Weighted clusters for the SU(4) Heisenberg model on a 3/8-depleted simple cubic lattice, J = (1, 1)

SU(4) spins, each with four colours, sit on an infinite simple cubic lattice with 3/8 of its sites removed. Its 3D cell has five sites (A, B1, B2, C1, C2), and B1(0,−1,0) is B1 shifted by (0,−1,0) cells. Each cell's eight bonds form two symmetry classes:
class 1, J₁ = 1: A–B1, A–B1(0,−1,0), A–B2, A–B2(0,0,1) (making sheets)
class 2, J₂ = 1: B1–C1, B1–C2, B2–C1(−1,0,−1), B2–C2(1,−1,0) (making chains)
H = Σ J Pᵢⱼ counts each bond once. Pᵢⱼ swaps two sites' colours. Bound the ground-state energy per site, e.

Bounds are rounded outwards (lower ones down, upper ones up), and a tiny safety margin can shift even round values. Gaps and percentages come from the printed numbers.

Let p₁, p₂ be the means of ⟨P⟩ over each class. Then e = 0.8 p₁ + 0.8 p₂. The contents of Young diagrams with at most four rows show 2p₁ + 2p₂ ≥ −3 on a four-arm star (B1, A, C1, C2, A(0,1,0)). Multiplying by 0.4 gives e ≥ −1.2000.

Any state bounds e from above. These repeat a unit along the given cell vectors, perhaps with commuting or disjoint gates on top, so that interval arithmetic can evaluate them on the infinite lattice.
optimized unit | repeated by | e ≤
five unentangled spins | (1,0,0) (0,1,0) (0,0,1) | 10⁻⁶
one 8-site and one 7-site cluster | (3,−2,1) (0,1,0) (0,0,1) | −0.6449
two 8-site and one 4-site cluster joined by eight 2-site gates | (1,0,2) (1,−1,−1) (0,1,−1) | −0.6769

For Anderson's cluster bound, spread one cell's total couplings, 4 for p₁ and 4 for p₂, over the matching terms in a cluster, to make an operator W. Averaged over its symmetry copies, ⟨W⟩ = 5e in the ground state, so e ≥ λ/5 for its lowest eigenvalue λ. The weights can be tuned, and other terms added with weights that cancel over equivalent places, since neither changes that average. These are five of 33 clusters tried with tuned weights, each the best trade-off of bound and simplicity in its size range, except III, picked as a weaker contrast:
I, B1 with its four neighbours: B1, A, A(0,1,0), C1, C2
II, a class-2 bond with its four neighbours and one further site: B1, C1, A, A(0,1,0), B2(1,0,1), C2, B1(0,−1,0)
III, a class-1 bond with three of its six neighbours and two further sites: A, B1, B1(0,−1,0), C1, C2, C1(0,−1,0), C2(0,−1,0)
IV, a class-2 bond with its four neighbours and two further sites: B1, C1, B2(1,0,1), C2, A, A(0,1,0), B1(0,1,0), B1(0,−1,0)
V, a class-2 bond with its four neighbours and four further sites: B1, C1, B2(1,0,1), C2, B2(−1,1,0), C2(2,−1,1), A, A(0,1,0), B1(0,1,0), B1(0,−1,0)

The table has certified lower bounds on e, with the number of free weights in brackets. The gap is from a row's best bound to the best trial state's energy, relative to 1.0769, that state's depth below the infinite-temperature energy 0.4.
cluster | sites | bonds by class | equal weights | tuned weights | added pair terms | added three-site terms | gap | seconds
I | 5 | 2+2 | −1.2001 | none free | none free | none free | 49% | <0.1
II | 7 | 3+3 | −1.2100 | −1.1133 (4) | −1.1072 (9) | −1.1057 (20) | 40% | 0.8
III | 7 | 2+4 | −1.3124 | none free | none free | none free | 59% | 0.1
IV | 8 | 4+3 | −1.2220 | −1.0959 (3) | −1.0931 (5) | −1.0918 (11) | 39% | 1
V | 10 | 4+5 | −1.2231 | −1.0742 (5) | −1.0740 (13) | not run | 37% | 6
On V, tuned weights close 27% of the gap from −1.2231 and added pair terms 0.037%. The 5 sites of I beat the 7 of III by 0.1123.

Number the sites of V from 1 to 10. Each row's terms share its weight evenly.
for | terms | equal weight | mean in a ground state of that W | tuned weight
p₁ | 1–7, 1–8 | 2 | −0.695 | 3.05
p₁ | 7–10, 8–9 | 2 | −0.936 | 0.95
p₂ | 1–2 | 0.8 | −0.328 | 1.53
p₂ | 1–4 | 0.8 | −0.361 | 1.52
p₂ | 2–3 | 0.8 | −0.934 | 0.47
p₂ | 3–6 | 0.8 | −0.994 | 0.02
p₂ | 4–5 | 0.8 | −0.949 | 0.46
Equal weights let p₂ be −0.994 on 3–6 but −0.328 on the equivalent 1–2. Tuning gives these two terms the weights 0.020 and 1.5, and both means become −0.670 in a mixture of the tuned W's lowest states. For the Young diagrams [4,2,2,2], [4,3,2,1], [4,4,1,1], [5,2,2,1], [5,3,1,1], W's lowest levels are −5.3709, −5.3702, −5.3677, −5.3471, −5.3412, and no other sector goes below the least of them. With these rounded weights, interval Cholesky factorization proves W ≥ −5.3709, so e ≥ −1.0742.

The best lower bound is the table's entry for V with added pair terms, whose certificate isn't printed. So −1.0740 ≤ e ≤ −0.6769, which is 0.6769 to 1.0740 below the unentangled state's 0.
uncertified mean | optimum of cluster V | best trial state | difference × coefficient in e
p₁ | −0.6710 | −0.2806 | 0.3123
p₂ | −0.6714 | −0.5656 | 0.0846
The last column adds up to 0.3969, which differs from cluster V's gap of 0.3971 owing to rounding.

Retuning cluster IV, without added terms, at other values of J₂ gives these bounds, beside its uncertified means:
J₂ | e ≥ | p₁ | p₂
0.25 | −0.7285 | −0.85 | −0.24
0.5 | −0.8233 | −0.72 | −0.61
0.75 | −0.9537 | −0.68 | −0.69
1.25 | −1.2453 | −0.61 | −0.76
1.5 | −1.3996 | −0.58 | −0.78
2 | −1.7196 | −0.52 | −0.82
Used as a trial state at another J₂, the original ground state has energy e + (0.8 p₂)(J₂ − 1), which can't be below that row's bound. Since e ≤ −0.6769, J₂ = 0.25 gives p₂ ≤ (−0.7285 + 0.6769)/(−0.6) ≤ 0.086.